Young-diagram inequalities for an SU(3) strip with four sites, one triangle and one pendant site per cell

For each n ∈ ℤ, the sites aₙ, bₙ, cₙ and dₙ have three states (colours), P swaps two sites, and

H = Σₙ [P(aₙ, bₙ) + P(aₙ, dₙ) + P(dₙ, aₙ₊₁) + P(bₙ, cₙ) + P(dₙ, dₙ₊₁)].

Bound the ground-state energy per cell, e, in exact rationals.

Bounds and percentage ranges are rounded outwards (lower ends down, upper ends up), but values after ≈ are rounded to the nearest. The gap and percentages come from the printed bounds.

Averaged over n, let x = ⟨P(aₙ, bₙ)⟩, y = ⟨P(aₙ, dₙ) + P(dₙ, aₙ₊₁)⟩/2, z = ⟨P(bₙ, cₙ)⟩ and u = ⟨P(dₙ, dₙ₊₁)⟩, so that e = x + 2y + z + u. A block here is two groups of sites, with one coupling inside each and one between them. The sum P(A) of all swaps in a group equals Σ(column − row) over the boxes of its Young diagram, which has at most three rows and is written by row lengths. The swaps across are P(A; B) = P(A ∪ B) − P(A) − P(B), and α⊗β → γ gives the diagrams of A, B and A ∪ B. A block's lowest level, averaged over its images under the lattice's symmetries, is a linear inequality on the means, and a linear program combines these.

Single bonds give x ≥ −1, y ≥ −1, z ≥ −1 and u ≥ −1, so e ≥ −1 − 2 − 1 − 1 = −5. Such blocks of three gain nothing in x, y, z and u alone.

Blocks of four sites:
- P(d₁, b₂, d₂; a₂) is least for [21]⊗[1] → [211], at −2 − 0 = −2, so x + 2y ≥ −2 (the last optimum had −3).
- P(d₁, a₂, d₃; d₂) is least for [21]⊗[1] → [211], at −2 − 0 = −2, so y + 2u ≥ −2 (was −3).
Then e = (1/4)x + (3/4)(x + 2y) + (1/2)(y + 2u) + z ≥ −1/4 − 3/2 − 1 − 1 = −15/4 = −3.75. An optimal point is x = −1, y = −1/2, z = −1, u = −3/4.

Blocks of five sites:
- P(d₁, a₂, a₃, d₃; d₂) is least for [22]⊗[1] → [221], at −2 − 0 = −2, tied with [31]⊗[1] → [311], so y + u ≥ −1 (was −5/4).
Then e = (1/2)x + (1/2)(x + 2y) + (y + u) + z ≥ −1/2 − 1 − 1 − 1 = −7/2 = −3.5. An optimal point is x = −1, y = −1/2, z = −1, u = −1/2. Such blocks of six gain nothing in x, y, z and u alone.

Bring in the uncoupled p = ⟨P(aₙ, cₙ)⟩, which must cancel in the end:
- P(d₁, b₂, c₂, d₂; a₂) is least for [22]⊗[1] → [221], at −2 − 0 = −2, tied with [31]⊗[1] → [311], so x + 2y + p ≥ −2.
- 2P(a₁, c₁; b₁) − P(a₁, c₁) is least for [11]⊗[1] → [111], at 2(−3 + 1) − (−1) = −3, tied with [2]⊗[1] → [21], so 2x + 2z − p ≥ −3.
Then e = (1/4)(x + 2y) + (1/4)(x + 2y + p) + (1/4)(2x + 2z − p) + (y + u) + (1/2)z ≥ −1/2 − 1/2 − 3/4 − 1 − 1/2 = −13/4 = −3.25. An optimal point is x = −1/2, y = −3/4, z = −1, u = −1/4, p = 0.

All two-group blocks of up to six among nine consecutive sites (ordered a₁, b₁, c₁, d₁, a₂, …), with 23 unknowns, give e ≥ −29/9 ≈ −3.2222 from 7 inequalities, a separate certificate that is not printed. The uncoupled p was picked with hindsight, by trying subsets of the means in this program's certificate.

From above, take products of antisymmetrized blocks. A swap is −1 inside one, and between blocks its mean is the chance of equal colours. Periods of 1, 2 and 3 cells were searched.
- Single sites, repeated every two cells: give colour 1 to a₁, c₁, a₂, c₂, colour 2 to b₁, d₁, b₂ and colour 3 to d₂. Then x = 0, y = 0, z = 0 and u = 0, so e ≤ 0.
- Pairs, repeated every three cells: antisymmetrize b₁c₁ in colours {1, 2}, d₁a₂ in colours {1, 2}, b₂c₂ in colours {1, 3}, a₃d₃ in colours {1, 2} and b₃c₃ in colours {1, 3}; give colour 3 to a₁, d₂. Then x = (0 + 2×1/4)/3 = 1/6, y = (−2×1 + 4×0)/6 = −1/3, z = −1 and u = (2×0 + 1/2)/3 = 1/6, so e ≤ −4/3 ≈ −1.3333.
- Up to three sites, repeated every two cells: antisymmetrize a₁b₁c₁ in a singlet, d₁a₂d₂ in a singlet and b₂c₂ in colours {1, 2}. Then x = (−1 + 1/3)/2 = −1/3, y = (−2×1 + 2×1/3)/4 = −1/3, z = −1 and u = (−1 + 1/3)/2 = −1/3, so e ≤ −7/3 ≈ −2.3333.

Numerically, weighted clusters of 9 sites certify e ≥ −3.037 (0.3 s for the best cluster tried), and a matrix-product state of bond dimension 32 certifies e ≤ −2.780 (4 s). The gap between the rational bounds −29/9 (from all two-group blocks) and −7/3 is 0.889, about 20% of the best upper bound's depth below the infinite-temperature energy of 5/3. By the numerical bounds, the rational lower bound's own error is 20 to 50% of that gap.

The matrix-product state has x = −0.582, y = −0.435, z = −0.964, u = −0.364 and p = −0.316 (uncertified).

With coupling J on the u bonds, e = x + 2y + z + Ju. Leaving out the uncoupled pairs, the inequalities above give:

J | optimal x, y, z, u | e ≥
0 to 2 | −1, −1/2, −1, −1/2 | −3 − (1/2)J
2 to 4 | −1, 0, −1, −1 | −2 − J